Moment hierarchy for the spin-1/2 XY model on a modulated diamond lattice, J = (1, 0.5, 0.3)

Spins 1/2 with Pauli matrices X, Y, Z sit on an infinite diamond lattice with a periodic pattern of couplings. Its 3D cell has four sites (A1, A2, B1, B2), and A2(−1,0,0) is A2 shifted by (−1,0,0) cells. Each cell's eight bonds form three symmetry classes:
class 1, J₁ = 1: A1–A2, A1–A2(−1,0,0), A1–A2(0,−1,0) (making sheets)
class 2, J₂ = 0.5: A1–B1, A2–B2(0,1,−1) (making dimers)
class 3, J₃ = 0.3: B1–B2, B1–B2(1,0,0), B1–B2(0,1,0) (making sheets)
H = Σ J (XᵢXⱼ + YᵢYⱼ) counts each bond once. Bound the ground-state energy per site, e.

Bounds and proved ranges are rounded outwards (lower ends down, upper ends up). Gaps and percentages come from the printed numbers.

Let t₁, t₂, t₃ be the means of ⟨XX + YY⟩ over each class. Then e = 0.75 t₁ + 0.25 t₂ + 0.225 t₃. Averaged over spin rotations about z, a bond has ⟨XX⟩ = ⟨YY⟩ = t/2. Squares give a first bound. Products are symmetrized, so that anticommuting strings cancel, and a string outside H is bounded by ±1.
Call A1 site 0 and A2, A2(−1,0,0), A2(0,−1,0), B1 sites 1 to 4, with T₁ = X₀X₁+X₀X₂+X₀X₃+Y₀Y₁+Y₀Y₂+Y₀Y₃ and T₂ = X₀X₄+Y₀Y₄. For V = 5.97 + T₁ + 0.77 T₂,
  0 ≤ V² = 35.6409 + 11.94 T₁ + 9.1938 T₂ + T₁² + 1.54 T₁T₂ + 0.5929 T₂².
On average T₁ = 3t₁, T₂ = t₂, T₁² ≤ 24, T₁T₂ ≤ 6 and T₂² ≤ 4, so 35.82 t₁ + 9.1938 t₂ ≥ −71.2525.
Call B1 site 0 and A1, B2, B2(1,0,0), B2(0,1,0) sites 1 to 4, with T₁ = X₀X₁+Y₀Y₁ and T₂ = X₀X₂+X₀X₃+X₀X₄+Y₀Y₂+Y₀Y₃+Y₀Y₄. For V = 5.97 + 0.77 T₁ + T₂,
  0 ≤ V² = 35.6409 + 9.1938 T₁ + 11.94 T₂ + 0.5929 T₁² + 1.54 T₁T₂ + T₂².
On average T₁ = t₂, T₂ = 3t₃, T₁² ≤ 4, T₁T₂ ≤ 6 and T₂² ≤ 24, so 9.1938 t₂ + 35.82 t₃ ≥ −71.2525.
Multiplying by 0.02094 and 0.006254 and adding gives e ≥ −1.93765 + R, with the remainder R = −0.00008 t₁ − 0.00002 t₂ + 0.00099 t₃ (rounded away from zero). Since t₁ ≤ 2, t₂ ≤ 2 and t₃ ≥ −2, R ≥ −0.00218. So e ≥ −1.9399.

Any state bounds e from above. These repeat a unit along the given cell vectors, perhaps with commuting or disjoint gates on top, so that interval arithmetic can evaluate them on the infinite lattice.
optimized unit | repeated by | e ≤
four unentangled spins | (1,0,0) (0,1,0) (0,0,1) | −1.225 + 10⁻⁶
four spins with 8 commuting gates exp(−iθSᶻSᶻ), one a bond, in local axes | (1,0,0) (0,1,0) (0,0,1) | −1.3255
one 16-site and one 4-site cluster | (2,−1,0) (1,0,1) (1,−3,0) | −1.2949
one 16-site and one 4-site cluster joined by two 4-site and four 3-site gates | (2,−1,0) (1,0,1) (1,−3,0) | −1.3247

The matrix ⟨P†Q⟩ over any list of operators is positive semidefinite in every state. A ground state averaged over symmetries keeps its energy, so entries can be equated under translations and 12 point operations, and many vanish or coincide by spin symmetries and time reversal. Optimizing over the remaining entries, or moments, is a semidefinite program, whose dual certificate is verified in interval arithmetic. Lists are centred on A1 and B1, with 1 included, and reach is the sum of an operator's sites' distances from the centre, in bonds. For example, with A1, A2, B1, A2(−1,0,0) as sites 0 to 3, the matrix's real part includes
P \ Q | X₀ | X₁ | X₂ | iZ₀Y₂ | iZ₀Y₃
X₀ | 1 | (1/2)t₁ | (1/2)t₂ | (1/2)t₂ | (1/2)t₁
X₁ | (1/2)t₁ | 1 | ⟨X₁X₂⟩ | 0 | 0
X₂ | (1/2)t₂ | ⟨X₁X₂⟩ | 1 | −⟨Z₀Z₂⟩ | 0
iZ₀Y₂ | (1/2)t₂ | 0 | −⟨Z₀Z₂⟩ | 1 | ⟨X₁X₂⟩
iZ₀Y₃ | (1/2)t₁ | 0 | 0 | ⟨X₁X₂⟩ | 1

rung | operators added (how many at each centre) | moments | e ≥ | relative gap to −1.3255 | uncertified t₁, t₂, t₃ | seconds
1 | X, Y, Z to reach 1 (15+15); H's own bond strings to reach 1 (8+8) | 14 | −1.7325 | 31% | −1.41, −1.41, −1.41 | <0.1
2 | X, Y, Z to reach 3 (123+123); H's own bond strings to reach 3 (32+32) | 202 | −1.7325 | 31% | −1.41, −1.41, −1.41 | 0.1
3 | other Pauli strings on bonds to reach 3 (112+112) | 448 | −1.3948 | 5.2% | −1.16, −1.08, −1.15 | 0.4
4 | products of spins two steps apart to reach 2 (162+162) | 1152 | −1.3760 | 3.8% | −1.14, −1.06, −1.13 | 2
5 | three-spin products to reach 2 (162+162) | 1360 | −1.3710 | 3.4% | −1.14, −1.06, −1.12 | 3
6 | X, Y, Z to reach 4 (249+249); other Pauli strings on bonds to reach 5 (364+364) | 4151 | −1.3603 | 2.6% | −1.13, −1.06, −1.11 | 27
Three-spin products live on connected triples.

Starting from rung 5's −1.3710, each group of operators is either dropped or extended by one shell, and the extensions' gains were used to choose rung 6:
operators | e ≥ if dropped | next reach (how many) | moments | e ≥ if extended
X, Y, Z | −1.3896 | 4 (249+249) | 2562 | −1.3650
H's own bond strings | −1.3711 | 5 (104+104) | 1962 | −1.3709
other Pauli strings on bonds | −1.3835 | 5 (364+364) | 2949 | −1.3640
products of spins two steps apart | −1.3841 | not run | – | –
three-spin products | −1.3760 | 3 (486+486) | 2024 | −1.3682
Dropping X, Y, Z costs most, 0.0186 or 41% of that rung's gap. Of the extensions that were run, that of other Pauli strings on bonds gains most, 0.007 or 15% of that rung's gap.

Rung 6 raises the −1.9399 worked out above to −1.3603, with a separate certificate that isn't printed. So −1.3603 ≤ e ≤ −1.3255, which is 0.1005 to 0.1353 below the unentangled state's −1.225. Quantum Monte Carlo on 1024 sites at temperature 1/10 gives an uncertified −1.3394 ± 0.0005, 60% of the way from the lower bound to the upper. Minimizing and maximizing a mean under rung 5 and e ≤ −1.3255 bounds it too.
symmetry-averaged mean | rung 6, uncertified | best trial state | proved range
t₁ | −1.128 | −1.097 | −1.175 to −1.022
t₂ | −1.055 | −1.041 | −1.323 to −0.725
t₃ | −1.112 | −1.079 | −1.174 to −0.879
XX on A1–B2 (2 steps) | 0.453 | not run | 0.241 to 0.536
XX on A1–A1(1,0,0) (2 steps) | 0.458 | not run | 0.334 to 0.530
XX on A1–B1(1,0,0) (3 steps) | −0.457 | not run | −0.536 to −0.295
XX on A1–B1(0,0,−1) (3 steps) | −0.454 | not run | not run
XX on A1–B2(1,1,0) (4 steps) | 0.458 | not run | not run

At other values of J₂, rung 5 and a state with commuting gates, its repeating unit and angles chosen afresh for each row, give these bounds, beside the rung's uncertified means:
J₂ | e ≥ | e ≤ | relative gap | t₁ | t₂ | t₃ | XX on A1–B2
−0.1 | −1.1808 | −1.1309 | 4.4% | −1.17 | 0.78 | −1.17 | −0.38
0.1 | −1.1808 | −1.1309 | 4.4% | −1.17 | −0.78 | −1.17 | 0.38
0.3 | −1.2695 | −1.2247 | 3.7% | −1.16 | −0.96 | −1.15 | 0.44
0.7 | −1.4813 | −1.4328 | 3.4% | −1.11 | −1.14 | −1.10 | 0.46
0.9 | −1.5992 | −1.5462 | 3.4% | −1.09 | −1.21 | −1.06 | 0.46
1.3 | −1.8550 | −1.7902 | 3.6% | −1.02 | −1.34 | −0.98 | 0.44